Raising a lower bound a few operators at a time: 7 electrons in 6 orbitals of the radical C=C[S] with its C2–S bond stretched to 3.10 Å

The radical C₂H₃S (SMILES C=C[S], with its heavy atoms numbered from the left), with its C2–S bond stretched from 1.71 to 3.10 Å. It lies in the xy plane. Bond lengths in Å: C1–C2 1.34. We keep 7 electrons in 6 atom-centred combinations of ROHF/cc-pVDZ orbitals of the doublet, and freeze the other 24. They are 1 = sp(C2→S), 2 = p(S→C2), 3 = pz(C1), 4 = pz(C2), 5 = p(S), 6 = pz(S).

Let a_p and b_p remove an up and a down electron from orbital p, and E_pq = a_p†a_q + b_p†b_q. Then H = Σ h_pq E_pq + ½ Σ (pq|rs) (E_pq E_rs − δ_qr E_ps) is defined by these rounded integrals, with h_pq = h_qp and (pq|rs) = (qp|rs) = (rs|pq). Any others are set to zero. That can drop small repulsion integrals, apart from their mean field, which we add to h. With that and the rounding, this H is only a model of the active space. Energies are in millihartree.
h11 = −1962, h22 = −2161, h33 = −1513, h44 = −1838, h55 = −2149, h66 = −2161, h12 = −47, h25 = −2, h34 = −135, h36 = 2, h46 = −8
(11|11) = 621, (11|22) = 227, (11|33) = 314, (11|44) = 540, (11|55) = 186, (11|66) = 186, (22|22) = 447, (22|33) = 150, (22|44) = 195, (22|55) = 404, (22|66) = 408, (33|33) = 607, (33|44) = 335, (33|55) = 129, (33|66) = 128, (44|44) = 612, (44|55) = 163, (44|66) = 163, (55|55) = 469, (55|66) = 421, (66|66) = 479
(12|12) = 6, (13|13) = 2, (14|14) = 36, (25|25) = 26, (26|26) = 26, (34|34) = 7, (56|56) = 26
(11|12) = −14, (11|34) = −14, (22|12) = −2, (22|34) = −2, (33|12) = −9, (33|25) = 2, (33|34) = −11, (44|12) = −17, (44|34) = −11, (44|46) = −2, (55|12) = −4, (66|12) = −5, (66|46) = −2
(13|14) = −3, (14|26) = 2

E₀ is the lowest energy of this finite-basis H for 7 electrons with total spin 1/2. ⟨H⟩ is linear in the moments γ_pq = ⟨E_pq⟩ and Γ(pq|rs) = ⟨E_pq E_rs⟩ − δ_qr γ_ps, the spin-free one- and two-electron reduced density matrices (RDMs). As H is real, we can take the state to be real, with γ_pq = γ_qp and Γ(pq|rs) = Γ(rs|pq) = Γ(qp|sr). Minimizing ⟨H⟩ over all values of the moments that meet a chosen set of necessary conditions is a semidefinite program, and gives a lower bound (the variational 2-RDM method, or bootstrap).

Our operators are the excitations E_pq, the triplet excitations M_pq = √6 b_p†a_q, the singlet pairs S_pq = b_q a_p + b_p a_q, the triplet pairs T_pq = √6 a_q a_p, the hole pairs S† and T†, and c_p = √2 a_p and c†. The square roots only clear fractions. Averaging a state over all directions of its spin leaves γ and Γ unchanged, so we always do so, for trial states too. Then γ and Γ determine the averages of our operators' products. Normal ordering gives
⟨E_pq†E_rs⟩ = δ_pr γ_qs + Γ(qp|rs)
⟨S_pq†S_rs⟩ = Γ(pr|qs) + Γ(ps|qr)
⟨T_pq†T_rs⟩ = Γ(pr|qs) − Γ(ps|qr)
For holes, add 2δ_pq w_rs + 2δ_rs w_pq − δ_ps w_rq − δ_rq w_ps to each Γ(pq|rs), where w = δ − γ.

The N-representability conditions that we impose are:
- Sum rules, two for the number of electrons and one for the total spin: Σ γ_pp = 7, Σ_r Γ(pq|rr) = 6γ_pq and Σ Γ(pq|qp) = −12.
- Box bounds: 0 ≤ γ_pp ≤ 2, 0 ≤ Γ(pp|qq) ≤ 4, and any other γ is within ±1 and Γ within ±2.
- ⟨A†A⟩ ≥ 0 for each single operator A above.
- The square O†O has ⟨O†O⟩ ≥ 0 for every real combination O of the operators in a chosen basis, so that their moment matrix ⟨A†B⟩ is positive semidefinite. It has a block for each type of operator, and the constant 1 counts as type E. Complete blocks give the P (S, T), Q (S†, T†) and G (E, M) conditions.

This H is small enough to diagonalize, so we do that first. To make a trial state, we take the main kets of the exact lowest state, and optimize and round their amplitudes. This trial state, which we don't normalize, gives an upper bound. In its kets, pq creates the singlet pair a_p†b_q† + a_q†b_p†, pp creates a_p†b_p†, and a lone p creates a_p†.
ψ = 50|12 34 66 5⟩ + 33|12 33 66 5⟩ + 30|12 44 66 5⟩ + 29|22 34 66 5⟩ + 23|22 44 66 5⟩ + 16|11 34 66 5⟩ + 15|22 33 66 5⟩ + 13|11 33 66 5⟩ + 10|25 34 66 1⟩ + 9|11 44 66 5⟩ + 7|25 33 66 1⟩ + 6|25 44 66 1⟩ + 4|14 23 66 5⟩
Its energy is U ≈ −8597.705, and its correlation energy, counted from the determinant of its most occupied natural orbitals, is 83. The orbitals hold 0.88, 1.12, 1.01, 0.99, 1.00 and 2.00 electrons. By the gap we mean U minus the lower bound, and by a gain or loss a rise or fall of the lower bound. We also solve with complete blocks beforehand, and use that bound and E₀ to judge our progress and decide when to stop.

We start from 57 operators, and add 6 by a quick search that, after each solve, takes the candidate with the highest estimated gain per operator. That gives this basis:
Complete blocks: M, S†
Block E: 1, E11, E33, E44, E55, E66
The bound is then −8704.7.

At each step we look for single operators or small groups that would rule out the current minimizer, and shortlist them, mainly by cheap estimates that use ψ. We try each candidate by solving again, and keep the one that raises the bound most per operator. Those that we show or work through are picked afterwards: the winner, and a sample that favours large gains and violations. Choices are made before rounding, and ties or very near ties are broken arbitrarily. Gains, losses and computed bounds follow from the rounded gaps, so a very small gain or loss shows as zero. Moments, matrix entries, weights and other diagnostics are each rounded from unrounded values, so they can disagree in the last digits, or show as zero when small. Numbers are computed in floating point unless they are called proved. Proved bounds are rounded outwards, and the windows between them come from the printed numbers, as do percentages. By the minimizer we mean the optimal moments, taken near their analytic centre if they aren't unique.

The dual solution is a certificate: it writes ⟨H⟩ as the bound plus nonnegative terms, such as weighted squares. A term's slack is its value in ψ, so the slacks add up to the gap and show where the bound, or ψ, falls short. In a tight certificate, an operator's square can therefore have a large weight only if the operator nearly annihilates ψ. A certificate's split into squares isn't unique, so squares that we quote in different places can come from different splits. If a square averages to −v at the minimizer, forcing it up to zero should raise the bound by about kv²/2, where k is its stiffness. A new operator often gains more than that, since it allows other squares too. One extra solve gives the stiffness of every square: 1/k = gᵀ(∇²Φ)⁻¹g, where g is the gradient of that average with respect to the independent moments, and Φ = −μ Σ log det is the interior-point solver's barrier, summed over the blocks and scalar inequalities, at the central path's point with μ = gap/200.

Step 1. The gap is 107.0. We try 18 candidates, and show 8.
Terms with most slack, taking at most one from each block: the square of E44 + 0.82 E11 + 0.69 E33 − 2.17 + … with weight 278 has 47.
(a) The minimizer has Γ(34|43) = 0.28 (0.69 in ψ; coefficient 7 in ⟨H⟩, counting every term with this moment), Γ(33|33) = 0 (0.31 in ψ), γ33 = 0.91, γ34 = 0.81, γ44 = 0.91 and Γ(33|34) = 0.49. For O = E33 − 0.9 E34,
⟨O†O⟩ = [γ33 + Γ(33|33)] + 0.81[γ44 + Γ(34|43)] − 1.8[γ34 + Γ(33|34)] = 0.91 + 0.96 − 2.34 = −0.47, against 0.21 in ψ.
Adding E34 would give the enlarged matrix the lowest eigenvalue −0.40, whose eigenvector's square has stiffness 140, which suggests a gain of 11. It gains 19.2.
(b) The minimizer has Γ(34|66) = 0.89 (1.82 in ψ; coefficient 0 in ⟨H⟩) and Γ(36|64) = −0.24 (−0.91 in ψ; coefficient 0 in ⟨H⟩). For A = T46† and B = T36†,
⟨A†A⟩ = 6 − 3γ44 − 3γ66 + Γ(44|66) − Γ(46|64) = 0.57
⟨A†B⟩ = −3γ34 + Γ(34|66) − Γ(36|64) = −1.29, ⟨B†B⟩ = 6 − 3γ33 − 3γ66 + Γ(33|66) − Γ(36|63) = 1.12
So O = A + 0.8B has ⟨O†O⟩ = −0.78, against 0 in ψ.
Adding T36† and T46† would give eigenvalue −0.47 and stiffness 29, so we expect 3.2. They gain 1.3.
Gains from other candidates: E12 → 13.4; E21 → 7.6; E34, E63 and E64 → 19.9; E43, E63 and E64 → 11.2; S33 and S34 → 26.4; S33 and S44 → 14.2.
We keep E34, which moves an electron from pz(C2) to pz(C1). The operator E34 − E33 takes an electron from the antibonding combination of pz(C2) and pz(C1), φ4 − φ3 (where φ_p is orbital p), which holds only 0.09 electrons. So its square averages to only 0.25 in ψ, against 1.7 for E34 alone. The new certificate has E34 in the square of E33 − 0.44 E34 − 0.1 E11 − 0.55 + …, with weight 96.

Step 2. The gap is 87.8. We try 17 candidates, and show 8.
Slack in each block or other part of the certificate, leaving out any that rounds to zero: E 51, M 34, S† 3.
(a) The minimizer has Γ(11|44) = 0.71 (0.85 in ψ) and Γ(33|33) = 0.12 (0.31 in ψ). For A = E33, B = E44, C = E11 and D = E43,
⟨A†A⟩ = γ33 + Γ(33|33) = 1.04
⟨A†B⟩ = Γ(33|44) = 0.72, ⟨B†B⟩ = γ44 + Γ(44|44) = 1.22
⟨A†C⟩ = Γ(11|33) = 0.86, ⟨B†C⟩ = Γ(11|44) = 0.71, ⟨C†C⟩ = γ11 + Γ(11|11) = 0.94
⟨A†D⟩ = Γ(33|34) = 0.37, ⟨B†D⟩ = γ34 + Γ(34|44) = 1.24, ⟨C†D⟩ = Γ(11|34) = 0.79, ⟨D†D⟩ = γ33 + Γ(34|43) = 1.56
So O = A − B − 0.9C + 0.9D has ⟨O†O⟩ = −0.27, against 0.33 in ψ.
Adding E43 would give eigenvalue −0.13 and stiffness 1300, so we expect 11. It gains 17.3.
(b) The minimizer has Γ(11|55) = 1.46 (0.88 in ψ) and Γ(11|12) = 0.42 (0.28 in ψ; coefficient −28 in ⟨H⟩). For A = E11, B = E12 and C = E55,
⟨A†A⟩ = γ11 + Γ(11|11) = 0.94
⟨A†B⟩ = γ12 + Γ(11|12) = 1.28, ⟨B†B⟩ = γ22 + Γ(12|21) = 1.53
⟨A†C⟩ = Γ(11|55) = 1.46, ⟨B†C⟩ = Γ(12|55) = 1.21, ⟨C†C⟩ = γ55 + Γ(55|55) = 2.71
So O = A − 0.6B − 0.3C has ⟨O†O⟩ = −0.24, against 0.22 in ψ.
Adding E12 would give eigenvalue −0.24 and stiffness 370, so we expect 11. It gains 21.7.
Gains from other candidates: E32, E41 and E62 → 1.0; E52 → 0.3; S11 and S12 → 4.9; S11, S12 and S44 → 7.1; S33 and S34 → 7.8; T16†, T26† and T56† → 0.2.
We keep E12, which moves an electron from p(S→C2) to sp(C2→S).

Step 3. The gap is 66.1. We try 17 candidates.
The off-diagonal moments that lower the minimizer's energy most, relative to ψ, are Γ(25|52) = −0.92 (−0.79 in ψ; coefficient 26 in ⟨H⟩), Γ(56|65) = −1.12 (−1.00 in ψ; coefficient 26 in ⟨H⟩), Γ(12|55) = 1.15 (0.78 in ψ; coefficient −8 in ⟨H⟩) and γ12 = 0.809 (0.779 in ψ; coefficient −94 in ⟨H⟩).
As a check, we then solve for each operator not yet in block E, with these gains: E13 → 0.0; E14 → 0.0; E15 → 0.1; E16 → 0.0; E21 → 33.0; E22 → 0.0; E23 → 0.0; E24 → 0.0; E25 → 0.4; E26 → 0.0; E31 → 0.0; E32 → 0.0; E35 → 0.0; E36 → 0.7; E41 → 0.0; E42 → 0.0; E43 → 16.3; E45 → 0.0; E46 → 0.6; E51 → 0.1; E52 → 0.4; E53 → 0.0; E54 → 0.0; E56 → 0.0; E61 → 0.0; E62 → 0.0; E63 → 0.1; E64 → 0.6; E65 → 0.0.
The best of these is also the best of our candidates. We keep E21, which moves an electron from sp(C2→S) to p(S→C2). The new certificate has E21 in the square of E11 + 0.91 E44 + 0.21 E21 − 0.05 E66 − 2.22 + …, with weight 262, and its cross terms with E21 supply −5.5 of the coefficient −10 of Γ(12|66) in ⟨H⟩.

Step 4. The gap is 33.1. We try 16 candidates, and show 8.
Slack by part: E 14.1, M 14.1, S† 4.9.
Terms with most slack: the square of E11 + 0.81 E44 + 0.26 E33 − 1.8 + … with weight 217 has 10; the square of M34 + 0.57 M43 + 0.49 M21 + 0.3 M11 + … with weight 23 has 3.1.
(a) The minimizer has Γ(33|33) = 0.18 (0.31 in ψ) and Γ(44|44) = 0.21 (0.30 in ψ). For A = E33, B = E44, C = E43 and D = E34,
⟨A†A⟩ = γ33 + Γ(33|33) = 1.13
⟨A†B⟩ = Γ(33|44) = 0.734, ⟨B†B⟩ = γ44 + Γ(44|44) = 1.20
⟨A†C⟩ = Γ(33|34) = 0.41, ⟨B†C⟩ = γ34 + Γ(34|44) = 1.29, ⟨C†C⟩ = γ33 + Γ(34|43) = 1.61
⟨A†D⟩ = γ34 + Γ(33|34) = 1.26, ⟨B†D⟩ = Γ(34|44) = 0.44, ⟨C†D⟩ = Γ(34|34) = 0.25, ⟨D†D⟩ = γ44 + Γ(34|43) = 1.64
So O = A − B + 0.6C − 0.5D has ⟨O†O⟩ = −0.17, against 0.062 in ψ.
Adding E43 would give eigenvalue −0.13 and stiffness 730, so we expect 6.2. It gains 13.2.
(b) The minimizer has Γ(25|33) = −0.25 (0.00 in ψ; coefficient 4 in ⟨H⟩), Γ(25|66) = 0.33 (0.00 in ψ; coefficient 0 in ⟨H⟩), Γ(25|52) = −0.99 (−0.79 in ψ; coefficient 26 in ⟨H⟩), γ22 = 1.11, γ33 = 0.95, γ66 = 1.60, Γ(33|33) = 0.18, Γ(33|66) = 1.52 and Γ(66|66) = 1.20. For O = E52 + 0.7 E33 − 0.5 E66,
⟨O†O⟩ = [γ22 + Γ(25|52)] + 0.49[γ33 + Γ(33|33)] + 0.25[γ66 + Γ(66|66)] + 1.4Γ(25|33) − Γ(25|66) − 0.7Γ(33|66) = 0.12 + 0.55 + 0.70 − 0.35 − 0.33 − 1.06 = −0.37, against 0.57 in ψ.
Adding E52 would give eigenvalue −0.28 and stiffness 12, so we expect 0.5. It gains 0.6.
Gains from other candidates: E25, E51 and E52 → 0.7; E31 and E41 → 1.0; E36 → 0.7; S11, S34 and S44 → 4.7; S33 and S34 → 6.2; T26† and T56† → 0.3.
We keep E43, which moves an electron from pz(C1) to pz(C2). The operator E43 − E44 takes an electron from the antibonding combination of pz(C1) and pz(C2), φ3 − φ4, which holds only 0.09 electrons. So its square averages to only 0.26 in ψ, against 1.7 for E43 alone. The new certificate has E43 in the square of E44 − 0.91 E33 + 0.62 E11 − 0.56 E43 + …, with weight 67.

Step 5. The gap is 19.91. We try 15 candidates, and show 9.
Slack by part: E 4.4, M 11.9, S† 3.6.
Terms with most slack: the square of E44 + 0.9 E11 + 0.73 E33 − 2.35 + … with weight 300 has 3.7; the square of M14 + 0.78 M42 − 0.75 M13 + 0.49 M31 + … with weight 3.5 has 3.3.
Off the diagonal, the energy is lowered most by Γ(14|41) = −0.64 (−0.49 in ψ; coefficient 36 in ⟨H⟩), Γ(25|52) = −0.98 (−0.79 in ψ; coefficient 26 in ⟨H⟩) and Γ(14|14) = −0.12 (0.00 in ψ; coefficient 36 in ⟨H⟩).
The minimizer has Γ(33|46) = 0.22 (0.00 in ψ; coefficient 0 in ⟨H⟩) and Γ(33|33) = 0.25 (0.31 in ψ). For A = E33, B = E44, C = E46 and D = 1,
⟨A†A⟩ = γ33 + Γ(33|33) = 1.233
⟨A†B⟩ = Γ(33|44) = 0.6916, ⟨B†B⟩ = γ44 + Γ(44|44) = 1.244
⟨A†C⟩ = Γ(33|46) = 0.216, ⟨B†C⟩ = γ46 + Γ(44|46) = 0.305, ⟨C†C⟩ = γ66 + Γ(46|64) = 0.86
⟨A†D⟩ = γ33 = 0.9795, ⟨B†D⟩ = γ44 = 0.9821, ⟨C†D⟩ = γ46 = 0.188, ⟨D†D⟩ = 1
So O = A + B − 0.2C − 1.9D has ⟨O†O⟩ = −0.015, against 0.050 in ψ.
Adding E46 would give eigenvalue −0.019 and stiffness 280, so we expect 0.05. It gains 0.82.
Other candidates:
add | lowest eigenvector of the enlarged matrix | eigenvalue −v | eigenvector's square in ψ | k | kv²/2 | gain
E25 | 0.8 E33 + 0.4 E25 − 0.3 E66 + 0.3 E43 + … | −0.10 | 0.043 | 31 | 0.16 | 0.41
E25, E51, E52 | 0.6 E52 + 0.5 E33 − 0.3 E51 − 0.2 E66 + … | −0.36 | 0.065 | 11 | 0.71 | 0.63
E36 | 0.7 E44 + 0.4 E33 − 0.3 E55 + 0.2 E36 + … | −0.023 | 0.045 | 350 | 0.09 | 0.91
E52 | 0.6 E52 + 0.6 E33 − 0.3 E66 + 0.3 E43 + … | −0.22 | 0.14 | 19 | 0.46 | 0.48
E63 | 0.8 E44 − 0.3 E55 + 0.3 E63 + 0.2 E33 + … | −0.016 | 0.018 | 170 | 0.02 | 0.40
S11, S34, S44 | 0.7 S44 + 0.6 S11 − 0.4 S34 | −0.22 | 0.081 | 110 | 2.7 | 2.42
T34, T46 | T34 − 0.2 T46 | −0.10 | 0.12 | 140 | 0.70 | 0.82
T23†, T24†, T56† | 0.8 T56† − 0.5 T24† − 0.4 T23† | −0.48 | 0.043 | 1.1 | 0.13 | 0.08
We keep E36, which moves an electron from pz(S) to pz(C1).

Step 6. The gap is 19.00. We try 14 candidates, and show 9.
(a) The minimizer has Γ(14|14) = −0.12 (0.00 in ψ; coefficient 36 in ⟨H⟩), Γ(13|14) = 0.07 (0.00 in ψ; coefficient −6 in ⟨H⟩), Γ(11|11) = 0.07, Γ(33|44) = 0.69, Γ(34|43) = 0.69, Γ(34|44) = 0.43 and Γ(44|44) = 0.26. For O = S44 + 0.9 S11 − 0.6 S34,
⟨O†O⟩ = 2Γ(44|44) + 1.62Γ(11|11) + 0.36[Γ(33|44) + Γ(34|43)] + 3.6Γ(14|14) − 2.4Γ(34|44) − 2.16Γ(13|14) = 0.52 + 0.11 + 0.50 − 0.43 − 1.03 − 0.15 = −0.48, against 0.18 in ψ.
Adding S11, S34 and S44 would give eigenvalue −0.23 and stiffness 120, so we expect 3.2. They gain 2.53.
(b) The minimizer has Γ(25|33) = −0.25 (0.00 in ψ; coefficient 4 in ⟨H⟩), Γ(66|66) = 0.92 (2.00 in ψ), Γ(25|66) = 0.23 (0.00 in ψ; coefficient 0 in ⟨H⟩), γ22 = 1.11, γ33 = 0.98, γ66 = 1.46, Γ(25|52) = −1.00, Γ(33|33) = 0.26 and Γ(33|66) = 1.43. For O = E52 + 0.6 E33 − 0.5 E66,
⟨O†O⟩ = [γ22 + Γ(25|52)] + 0.36[γ33 + Γ(33|33)] + 0.25[γ66 + Γ(66|66)] + 1.2Γ(25|33) − Γ(25|66) − 0.6Γ(33|66) = 0.11 + 0.45 + 0.60 − 0.30 − 0.23 − 0.86 = −0.23, against 0.60 in ψ.
Adding E52 would give eigenvalue −0.26 and stiffness 14, so we expect 0.47. It gains 0.55.
(c) The minimizer has Γ(33|46) = 0.16 (0.00 in ψ; coefficient 0 in ⟨H⟩), Γ(34|63) = −0.11 (0.00 in ψ; coefficient 0 in ⟨H⟩), Γ(33|44) = 0.689, Γ(34|43) = 0.689 and Γ(36|63) = −0.64. For O = T34 − 0.1 T36,
⟨O†O⟩ = [Γ(33|44) − Γ(34|43)] + 0.01[Γ(33|66) − Γ(36|63)] − 0.2[Γ(33|46) − Γ(34|63)] = 0.000 + 0.021 − 0.054 = −0.033, against 0.037 in ψ.
Adding T34 and T36 would give eigenvalue −0.033 and stiffness 380, so we expect 0.21. They gain 0.33.
Gains from other candidates: E15 → 0.10; E25 → 0.49; E46 → 0.34; E64 → 0.49; S11, S12 and S44 → 1.56; S13 and S14 → 0.82.
We keep S11, S34 and S44. The operator S34 − S44 takes an electron from the antibonding combination of pz(C1) and pz(C2), φ3 − φ4, which holds only 0.09 electrons. So its square averages to only 0.17 in ψ, against 1.4 for S34 alone. The new certificate has S34 in the square of S44 − 0.61 S34 + 0.35 S11, with weight 18.

Step 7. The gap is 16.47. We try 23 candidates, and show 6.
add | eigenvector | −v | in ψ | k | kv²/2 | gain
E14, E41, E62 | 0.8 E62 + 0.5 E41 + 0.4 E14 | −0.14 | 0.17 | 56 | 0.55 | 0.46
E15 | 0.6 E44 − 0.5 E33 + 0.4 E34 + 0.1 E15 + … | −0.022 | 0.023 | 140 | 0.03 | 0.12
E25, E51, E52 | 0.6 E52 + 0.5 E33 − 0.3 E44 − 0.3 E51 + … | −0.37 | 0.070 | 11 | 0.75 | 0.71
S12 | 0.7 S11 + 0.6 S44 − 0.3 S34 − 0.3 S12 | −0.10 | 0.014 | 160 | 0.80 | 0.76
S33 | 0.8 S33 − 0.5 S44 − 0.2 S11 − 0.2 S34 | −0.021 | 0.023 | 540 | 0.12 | 0.24
T34, T36 | T34 − 0.1 T36 | −0.045 | 0.068 | 380 | 0.38 | 0.47
We keep S12, which takes a singlet pair from sp(C2→S) and p(S→C2). To see why S11 and S12 go together, note that S11|11 34 66 5⟩ = S12|12 34 66 5⟩. These kets have amplitudes 16 and 50 in ψ, so they cancel in S11 − 0.32 S12. Its square averages to 0.0064 in ψ, against 0.21 for S11 alone. The new certificate has S12 in the square of S44 + 0.95 S11 − 0.56 S34 − 0.27 S12, with weight 7.1, and its cross terms with S12 supply −7.1 of the coefficient −28 of Γ(11|12) in ⟨H⟩.

Step 8. The gap is 15.71. We try 21 candidates, and show 6.
add | eigenvector | −v | in ψ | k | kv²/2 | gain
E25 | 0.7 E33 − 0.4 E44 + 0.4 E25 + 0.3 E43 + … | −0.11 | 0.040 | 28 | 0.17 | 0.41
E25, E51, E52 | 0.6 E52 + 0.5 E33 − 0.3 E44 − 0.3 E51 + … | −0.37 | 0.068 | 10 | 0.68 | 0.65
E52 | 0.6 E52 + 0.6 E33 − 0.3 E44 + 0.3 E43 + … | −0.23 | 0.15 | 18 | 0.48 | 0.48
S33 | 0.7 S33 − 0.5 S11 − 0.4 S34 − 0.2 S44 + … | −0.023 | 0.0069 | 93 | 0.02 | 0.22
S46 | 0.7 S44 + 0.6 S11 − 0.4 S34 − 0.2 S46 + … | −0.033 | 0.054 | 320 | 0.17 | 0.39
T34, T46 | T34 − 0.1 T46 | −0.029 | 0.046 | 930 | 0.39 | 0.45
We keep E52, which moves an electron from p(S→C2) to p(S).

Step 9. The gap is 15.23. We try 38 candidates, and show 6.
Gains from some candidates: E51 → 0.07; S46 → 0.39; E64 → 0.39; S36, S46 and S66 → 0.48; T12, T34 and T36 → 0.49; T34 and T46 → 0.40.
A larger group can help where its members can't. So when progress is slow, we may also add many of a block's operators at once, and repeatedly drop those that the certificate needs least. Of the groups along the way that are small enough for one step (never over 14) and keep over 15% of the gain that the pruning starts with, we take the one that gains most per operator. Blocks that are hardly violated or lack fewer than four operators are left out. A dash means that the operators added gain too little to be worth pruning, or that pruning left no such group.
block | lowest eigenvalue if complete | missing operators | gain from all | group left by pruning | its gain | per operator
E | −0.36 | 25 | 4.87 | E13, E14, E22, E23, E26, E46, E51, E61, E62, E64 | 3.77 | 0.38
S | −0.076 | 17 | 1.50 | S13, S14, S33, S46 | 0.86 | 0.22
T | −0.15 | 15 | 0.78 | – | – | –
T† | −0.27 | 15 | 0.59 | – | – | –
We keep S46, which takes a singlet pair from pz(C2) and pz(S).

In tables, O combines the new operators, and perhaps some already in the basis, so that its square has a negative average at the minimizer.

Steps 10 to 12, showing only what we keep:
step | gap | add | O | ⟨O†O⟩ | in ψ | gain
10 | 14.84 | E64 | E44 − 0.9 E11 − 0.6 E21 + 0.4 E34 + 0.4 E64 − 0.27 E43 | −0.040 | 0.090 | 0.38
11 | 14.46 | S33 | S33 − S44 + 0.2 S46 | −0.036 | 0.066 | 0.37
12 | 14.09 | E46 | (no short one found with round coefficients and a sizeable violation) | – | – | 0.41

Step 13. The gap is 13.68. We try 34 candidates, and show 5.
Terms with most slack: the square of E44 + 0.75 E11 + 0.66 E33 − 2.28 + … with weight 353 has 2.9; the square of M44 + 0.98 M21 − 0.82 M43 + 0.78 M34 + … with weight 13 has 2.5.
Off the diagonal, the energy is lowered most by Γ(25|52) = −1.05 (−0.79 in ψ; coefficient 26 in ⟨H⟩), Γ(14|41) = −0.62 (−0.49 in ψ; coefficient 36 in ⟨H⟩), Γ(12|55) = 1.22 (0.78 in ψ; coefficient −8 in ⟨H⟩) and γ46 = 0.08 (0.00 in ψ; coefficient −16 in ⟨H⟩).
Gains from some candidates: E13, E14 and E62 → 0.39; E25 → 0.23; E51 → 0.14; S22 → 0.23; T12, T36 and T46 → 0.28.
We again try pruning whole blocks.
block | lowest eigenvalue if complete | missing operators | gain from all | group left by pruning | its gain | per operator
E | −0.41 | 23 | 3.59 | E14, E23, E51, E61, E62 | 1.97 | 0.39
S | −0.075 | 15 | 0.85 | S13, S14, S22 | 0.46 | 0.15
T | −0.33 | 15 | 0.39 | – | – | –
T† | −0.37 | 15 | 0.75 | T45†, T56† | 0.18 | 0.090
We keep E14, E23, E51, E61 and E62.

Steps 14 to 18, showing only what we keep:
step | gap | add | O | ⟨O†O⟩ | in ψ | gain
14 | 11.71 | E13 | E62 + 0.8 E14 − 0.6 E13 − 0.5 E61 | −0.12 | 0.058 | 0.42
15 | 11.29 | E26 | E14 + 0.7 E23 − 0.4 E13 + 0.2 E26 | −0.022 | 0.12 | 0.19
16 | 11.10 | E25 | E33 − E44 − 0.7 E34 + 0.6 E43 + 0.4 E25 | −0.056 | 0.061 | 0.17
17 | 10.93 | E24 | E62 − 0.7 E23 − 0.7 E61 + 0.6 E24 | −0.10 | 0.030 | 0.20
18 | 10.73 | E63 | E63 − 0.9 E11 + 0.6 E33 + 0.6 E44 − 0.6 E64 − 0.4 E21 | −0.11 | 0.044 | 0.16

At step 15 we also tried adding many operators at once and pruning them, but got no better small group. With 24 operators added, the bound is −8608.28 and the gap is 10.57. We stop here, after trying two more steps and undoing them, because they gain little per operator. The first one's best candidate, T12, T34 and T36, found by adding many operators at once and pruning them, would gain 0.34, which is only 0.11 per operator.

To judge what completing one block would gain, we can add up kv²/2 over the negative eigenvectors that it would have at the last minimizer:
block | lowest eigenvalue | Σ kv²/2 | gain
E | −0.10 | 0.04 | 0.48
S | −0.038 | 0.45 | 0.54
T | −0.12 | 0.16 | 0.35
T† | −0.11 | 0.10 | 0.34
Completing every block, which gives all of P, Q and G, would leave a gap of 8.92. Adding the T1 and T2 conditions as well, ⟨O†O + OO†⟩ ≥ 0 for every cubic O, would leave 2.320.

To see which of the first 17 choices still matter, we take each out of the final basis in turn:
operators | gain when added | loss if removed now
E34 | 19.2 | 2.46
E12 | 21.7 | 27.2
E21 | 33.0 | 29.8
E43 | 13.2 | 7.05
E36 | 0.91 | 0.05
S11, S34, S44 | 2.53 | 3.08
S12 | 0.76 | 0.39
E52 | 0.48 | 1.22
S46 | 0.39 | 0.09
E64 | 0.38 | 0.31
S33 | 0.37 | 0.32
E46 | 0.41 | 0.32
E14, E23, E51, E61, E62 | 1.97 | 2.83
E13 | 0.42 | 0.60
E26 | 0.19 | 0.32
E25 | 0.17 | 0.19
E24 | 0.20 | 0.22

The sum-of-squares certificate for the conditions that we chose, rounded to rational numbers and verified in exact arithmetic, proves E₀ ≥ −8608.28. These are some of its main squares:
weight | operator | slack
391 | E44 + 0.66 E11 + 0.63 E33 − 2.28 + … | 2.0
153 | E33 − 0.33 E34 + 0.33 E43 − 1.27 + … | 0.3
75 | E11 + 0.31 E21 − 0.29 E66 − 0.29 E55 + … | 0.4
36 | S33 − 0.53 S34 − 0.18 S44 + 0.05 S46 + … | 0.5
26 | M34 + 0.65 M44 − 0.39 M43 − 0.26 M33 + … | 0.5
12 | M44 − 0.66 M43 + 0.57 M33 − 0.11 M22 + … | 0.5
The sum E33 + E44 counts the electrons in pz(C1) and pz(C2) together, and that number fluctuates much less than its parts: its variance is 0 in ψ, against 0.30 for E44 alone.

With the trial state, we have proved −8608.28 ≤ E₀ ≤ −8597.70, a window of 10.58, or 13% of ψ's correlation energy. Our earlier diagonalization gave E₀ ≈ −8598.44, so the lower bound is off by 9.84 and the upper by 0.74.